Quantum Max Cut on a polyhedron of 4 triangles and 4 quadrilaterals

On 8 qubits, hᵢⱼ = (1 − SWAPᵢⱼ)/2 projects on a singlet. Bound the top eigenvalue λ of Σ hᵢⱼ over the 14 edges 1–2, 1–5, 1–6, 2–3, 2–8, 3–4, 3–5, 3–8, 4–5, 4–7, 5–6, 6–7, 6–8, 7–8.

Bounds are rounded outwards (lower ones down, upper ones up). Percentages come from the printed bounds, and the share of λ that the matching achieves is rounded down.

Any state's score bounds λ from below. A maximum cut, {1,3,5,7,8} | {2,4,6}, misses 1–5, 3–5, 3–8, 7–8, and scores 10/2 as a product state. Singlets on the matching 1–6, 2–8, 3–5, 4–7 leave 1/4 on the other edges, and score 4 + 10/4 = 6.5.

From above, a star of d edges has Σh ≤ (d+1)/2, so the positive parts of 2⟨h⟩ − 1 form a fractional matching. Its dual, yᵢ + yⱼ ≥ 1 with y = 1/2 on every vertex, gives λ ≤ (14 + 4)/2 = 9.

Squares of Hermitian operators are nonnegative, and expand by h² = h and {hᵢⱼ, hᵢₖ} = (hᵢⱼ + hᵢₖ − hⱼₖ)/2. Images are under the 8 symmetries generated by (3 8)(4 7)(5 6), (1 2)(3 5)(6 8) and (1 4 2 7)(3 8 6 5).
  (10 − 8h₁₂ − 3(h₁₅ + h₁₆))² = 100 − 72h₁₂ − 34.5(h₁₅ + h₁₆) − 12(h₂₅ + h₂₆) − 4.5h₅₆, weight 2, 4 images
  (5 − (h₁₅ + h₄₅) − 3(h₃₅ + h₅₆))² = 25 − 5.5(h₁₅ + h₄₅) − 13.5(h₃₅ + h₅₆) − 1.5(h₁₃ + h₁₆ + h₃₄ + h₄₆) − 0.5h₁₄ − 4.5h₃₆, weight 3, 4 images
  (3 − 2(h₁₅ + h₁₆ + h₅₆))² = 9 − 6(h₁₅ + h₁₆ + h₅₆), weight 33, 4 images
The weighted sum is ≥ 0, with constant 4×2×100 + 4×3×25 + 4×33×9 = 2288. Dropping non-edges, each coefficient of −h should reach 288:
  1–2, 4–7: 2×2×72 = 288
  8 edges like 1–5: 2×34.5 + 3×5.5 + 3×1.5 + 33×6 = 288
  3–5, 3–8, 5–6, 6–8: 2×4.5 + 2×3×13.5 + 33×6 = 288
So λ ≤ 2288/288 < 7.9445.

Diagonalization certifies 7.41421 ≤ λ ≤ 7.41422. Measured from the lower end, the stars are 21% off and these squares 7.2%. At level k of a hierarchy, a semidefinite program finds the best sum of squares of degree-k polynomials in Paulis or swaps:
  Pauli level 1 (6 moments): λ ≤ 9.5001, 28% off
  swap level 1 (41 moments): λ ≤ 7.5085, 1.3% off
  Pauli level 2 (41 moments): λ ≤ 7.4750, 0.82% off
  swap level 1 plus products of two edges (107 moments, 0.1 s): λ ≤ 7.41422, <0.001% off

Uncertified ⟨h⟩ at swap level 1 (in brackets, the top eigenstate), for one edge of each symmetry class: 0.87 (0.93) on 1–2, 0.41 (0.36) on 1–5, 0.62 (0.68) on 3–5.

Total spin 4 scores 0. For each lower total spin S, the top eigenvalue, and its bound from swap level 1 with ⟨hS²⟩ = S(S+1)⟨h⟩ imposed:
  S = 3, irrep [7,1], dimension 8 − 1 = 7: 3; bound 3.062
  S = 2, irrep [6,2], dimension 28 − 8 = 20: x/2 ≈ 5.267, where x³ − 24x² + 184x − 444 = 0; bound 5.438
  S = 1, irrep [5,3], dimension 56 − 28 = 28: x/2 ≈ 6.720, where x⁴ − 36x³ + 464x² − 2520x + 4824 = 0; bound 6.925
  S = 0, irrep [4,4], dimension 70 − 56 = 14: x/2 ≈ 7.414, where x² − 24x + 136 = 0; bound 7.489
Only S = 0 has a bound reaching λ.

By the printed squares alone, the matching achieves 6.5/7.9445 ≥ 81.8% of λ.